Certified correlations of a spin-½ Heisenberg strip with four sites, one triangle and one square per cell

Each cell n ∈ ℤ has spins aₙ, bₙ, cₙ and dₙ of length ½ (ħ = 1), and

H = Σₙ [aₙ·bₙ + aₙ·cₙ + aₙ·dₙ + bₙ·dₙ + bₙ·aₙ₊₁ + cₙ·bₙ₊₁ + dₙ·cₙ₊₁].

Bound the mean of O = cₙ·dₙ, averaged over n, in every ground state, and then other correlations.

Bounds, including those on probabilities, are rounded outwards (lower ones down, upper ones up). Widths and probabilities come from the printed bounds.

The spectrum of O runs from −0.75 to 0.25. A matrix-product state of bond dimension χ = 48 has energy at most U = −2.1448 per cell. A ground state of H is a trial state for H + tΣₙO, so if that operator's energy is at least L(t), then t⟨O⟩ ≥ L(t) − U.

For t = 1, that operator is the sum of the translates of

K = 0.9 a₂·b₂ + 0.1 a₃·b₃ + a₂·c₂ + a₂·d₂ + 0.2 b₁·d₁ + 0.8 b₂·d₂ + 0.4 b₁·a₂ + 0.6 b₂·a₃ + 0.4 c₁·b₂ + 0.6 c₂·b₃ + d₁·c₂ + 0.1 c₁·d₁ + 0.9 c₂·d₂.

The lowest sectors of K begin at −2.302 for total spin ½, −2.3042 for 3/2 and −1.934 for 5/2. So ⟨O⟩ ≥ (−2.305 + 2.1448)/1 ≥ −0.161.

Averaged over translations, any state's density matrix on the consecutive sites b₁, c₁, d₁, a₂, b₂, c₂, d₂, a₃, b₃, c₃, d₃ (written b₁…d₃) has equal marginals on its first and last seven spins. Minimizing the energy over all such matrices, at round values of t picked with hindsight from the optimization below, gives:

t | L(t) | ⟨O⟩
−5 | −3.144 | ≤ 0.200
−2 | −2.510 | ≤ 0.183
−1 | −2.342 | ≤ 0.198
0.5 | −2.206 | ≥ −0.123
1 | −2.235 | ≥ −0.091
2 | −2.573 | ≥ −0.215

With t optimized for each side, and shown rounded, the interval closes as follows. Each row rests on separate certificates, which are not printed. Widths are fractions of the operator's spectral range.

best cluster tried of each length, by L(0) | L(0) | best t (lower, upper) | ⟨O⟩ | width | time
c₁…a₃ | −2.550 | 1.72, −14 | −0.246 to 0.246 | 49% | 0.1 s
c₁…b₃ | −2.443 | 1.425, −9.1 | −0.197 to 0.243 | 44% | 0.1 s
b₁…b₃ | −2.283 | 1.13, −2.73 | −0.140 to 0.198 | 34% | 0.2 s
c₁…d₃ | −2.247 | 1.063, −2.14 | −0.115 to 0.187 | 30% | 0.6 s
b₁…d₃ | −2.225 | 0.898, −1.9 | −0.089 to 0.183 | 27% | 3 s

Without any U, b₁…d₃ allows −0.75 to 0.25; with U = −1.303 (χ = 1), −0.632 to 0.25; with U = −1.617 (χ = 2), −0.452 to 0.25; with U = −2.014 (χ = 4), −0.205 to 0.226; with U = −2.079 (χ = 8), −0.153 to 0.209.

The same method bounds other means. The last two columns, from the density matrix that gives L(0) and from the trial state, are uncertified.

operator | spectral range | proved on b₁…d₃ | width | at L(0) | trial state
aₙ·bₙ | 1 | −0.191 to 0.129 | 32% | 0.009 | −0.030
aₙ·cₙ | 1 | −0.557 to −0.105 | 45% | −0.348 | −0.416
aₙ·dₙ | 1 | −0.526 to 0.039 | 57% | −0.256 | −0.105
bₙ·dₙ | 1 | −0.560 to −0.059 | 50% | −0.325 | −0.414
bₙ·aₙ₊₁ | 1 | −0.631 to −0.298 | 33% | −0.490 | −0.481
cₙ·bₙ₊₁ | 1 | −0.532 to −0.105 | 43% | −0.325 | −0.217
dₙ·cₙ₊₁ | 1 | −0.633 to −0.294 | 34% | −0.490 | −0.482
bₙ·cₙ | 1 | −0.124 to 0.135 | 26% | 0.018 | 0.027
cₙ·dₙ | 1 | −0.089 to 0.183 | 27% | 0.077 | 0.040

These averages over n have consequences. The spins bₙ and aₙ₊₁ are entangled for at least some n, as −0.298 < −0.25, the limit for separable states, and form a singlet with mean probability 54.8 to 88.1%. The spins dₙ and cₙ₊₁ are entangled for at least some n, as −0.294 < −0.25, and form a singlet with mean probability 54.4 to 88.3%. The signs of ⟨aₙ·bₙ⟩, ⟨aₙ·dₙ⟩, ⟨bₙ·cₙ⟩ and ⟨cₙ·dₙ⟩ stay open.